Certified correlations of the spin-½ Heisenberg chain with a three-spin term

Each site n ∈ ℤ has a spin Sₙ of length ½ (ħ = 1), and

H = Σₙ [Sₙ·Sₙ₊₁ + 0.5 (SˣₙSᶻₙ₊₁Sˣₙ₊₂ + SʸₙSᶻₙ₊₁Sʸₙ₊₂)].

Bound the mean of O = SˣₙSˣₙ₊₁ + SʸₙSʸₙ₊₁, averaged over n, in every ground state, and then other correlations.

Bounds, including those on probabilities, are rounded outwards (lower ones down, upper ones up). Widths and probabilities come from the printed bounds.

The spectrum of O runs from −0.5 to 0.5. A matrix-product state of bond dimension χ = 48 has energy at most U = −0.4459 per site. A ground state of H is a trial state for H + tΣₙO, so if that operator's energy is at least L(t), then t⟨O⟩ ≥ L(t) − U.

For t = 2, that operator is the sum of the translates of

K = 0.2 S₁·S₂ + 0.3 S₂·S₃ + 0.3 S₃·S₄ + 0.2 S₄·S₅ + 0.05 (Sˣ₁Sᶻ₂Sˣ₃ + Sʸ₁Sᶻ₂Sʸ₃) + 0.4 (Sˣ₂Sᶻ₃Sˣ₄ + Sʸ₂Sᶻ₃Sʸ₄) + 0.05 (Sˣ₃Sᶻ₄Sˣ₅ + Sʸ₃Sᶻ₄Sʸ₅) + 0.25 (Sˣ₁Sˣ₂ + Sʸ₁Sʸ₂) + 0.75 (Sˣ₂Sˣ₃ + Sʸ₂Sʸ₃) + 0.75 (Sˣ₃Sˣ₄ + Sʸ₃Sʸ₄) + 0.25 (Sˣ₄Sˣ₅ + Sʸ₄Sʸ₅).

The lowest sectors of K begin at −0.849 for total Sᶻ = −3/2, −1.126 for −½ and −1.123 for ½. So ⟨O⟩ ≥ (−1.126 + 0.4459)/2 ≥ −0.341.

For t = −0.5, take

K = 0.16 S₁·S₂ + 0.34 S₂·S₃ + 0.34 S₃·S₄ + 0.16 S₄·S₅ + 0.1 (Sˣ₁Sᶻ₂Sˣ₃ + Sʸ₁Sᶻ₂Sʸ₃) + 0.3 (Sˣ₂Sᶻ₃Sˣ₄ + Sʸ₂Sᶻ₃Sʸ₄) + 0.1 (Sˣ₃Sᶻ₄Sˣ₅ + Sʸ₃Sᶻ₄Sʸ₅) − 0.08 (Sˣ₁Sˣ₂ + Sʸ₁Sʸ₂) − 0.17 (Sˣ₂Sˣ₃ + Sʸ₂Sʸ₃) − 0.17 (Sˣ₃Sˣ₄ + Sʸ₃Sʸ₄) − 0.08 (Sˣ₄Sˣ₅ + Sʸ₄Sʸ₅).

The lowest sectors of K begin at −0.210 for total Sᶻ = −3/2, −0.325 for −½ and −0.326 for ½. So ⟨O⟩ ≤ (−0.326 + 0.4459)/(−0.5) ≤ −0.239.

Averaged over translations, any state's density matrix on S₁…S₇ has equal marginals on its first and last six spins. Minimizing the energy over all such matrices, at round values of t picked with hindsight from the optimization below, gives:

t | L(t) | ⟨O⟩
−1 | −0.251 | ≤ −0.194
−0.5 | −0.316 | ≤ −0.259
−0.2 | −0.3972 | ≤ −0.243
2 | −1.098 | ≥ −0.327
5 | −2.073 | ≥ −0.326
10 | −3.704 | ≥ −0.326

With t optimized for each side, and shown rounded, the interval closes as follows. Each row rests on separate certificates, which are not printed. At infinite t, H drops out, which leaves a bound on O alone, such as an end of its spectrum. Widths are fractions of the operator's spectral range.

cluster | L(0) | best t (lower, upper) | ⟨O⟩ | width | time
S₁S₂S₃ | −0.520 | ∞, −0.796 | −0.354 to −0.215 | 14% | 0.06 s
S₁…S₄ | −0.50001 | ∞, −0.71 | −0.354 to −0.224 | 13% | 0.09 s
S₁…S₅ | −0.470 | 61, −0.524 | −0.334 to −0.249 | 8.5% | 0.1 s
S₁…S₆ | −0.468 | 31, −0.524 | −0.334 to −0.249 | 8.5% | 0.2 s
S₁…S₇ | −0.458 | 3.4, −0.414 | −0.326 to −0.263 | 6.3% | 0.5 s

Without any U, S₁…S₇ allows −0.327 to 0.327; with U = −0.252 (χ = 1), −0.327 to −0.002; with U = −0.431 (χ = 2), −0.327 to −0.232; with U = −0.4438 (χ = 4), −0.326 to −0.258.

The same method bounds other means. The last two columns, from the density matrix that gives L(0) and from the trial state, are uncertified.

operator | spectral range | proved on S₁…S₇ | width | at L(0) | trial state
Sₙ·Sₙ₊₁ | 1 | −0.457 to −0.423 | 3.4% | −0.450 | −0.440
SˣₙSᶻₙ₊₁Sˣₙ₊₂ + SʸₙSᶻₙ₊₁Sʸₙ₊₂ | 0.5 | −0.045 to 0.012 | 11% | −0.016 | −0.011
SᶻₙSᶻₙ₊₁ | 0.5 | −0.183 to −0.105 | 16% | −0.142 | −0.144
SˣₙSˣₙ₊₁ + SʸₙSʸₙ₊₁ | 1 | −0.326 to −0.263 | 6.3% | −0.308 | −0.297
SᶻₙSᶻₙ₊₂ | 0.5 | 0.001 to 0.120 | 24% | 0.049 | 0.056
SˣₙSˣₙ₊₂ + SʸₙSʸₙ₊₂ | 1 | 0.074 to 0.205 | 13% | 0.141 | 0.126
SᶻₙSᶻₙ₊₃ | 0.5 | −0.119 to 0.007 | 25% | −0.042 | −0.044
SˣₙSˣₙ₊₃ + SʸₙSʸₙ₊₃ | 1 | −0.200 to −0.053 | 15% | −0.131 | −0.104
SᶻₙSᶻₙ₊₄ | 0.5 | −0.036 to 0.116 | 30% | 0.024 | 0.028

These averages over n have consequences. The spins Sₙ and Sₙ₊₁ are entangled for at least some n, as −0.423 < −0.25, the limit for separable states, and form a singlet with mean probability 67.3 to 70.7%. The spins Sₙ and Sₙ₊₁ are entangled for at least some n, as −0.263 < −0.25. The signs of ⟨SˣₙSᶻₙ₊₁Sˣₙ₊₂ + SʸₙSᶻₙ₊₁Sʸₙ₊₂⟩, ⟨SᶻₙSᶻₙ₊₃⟩ and ⟨SᶻₙSᶻₙ₊₄⟩ stay open.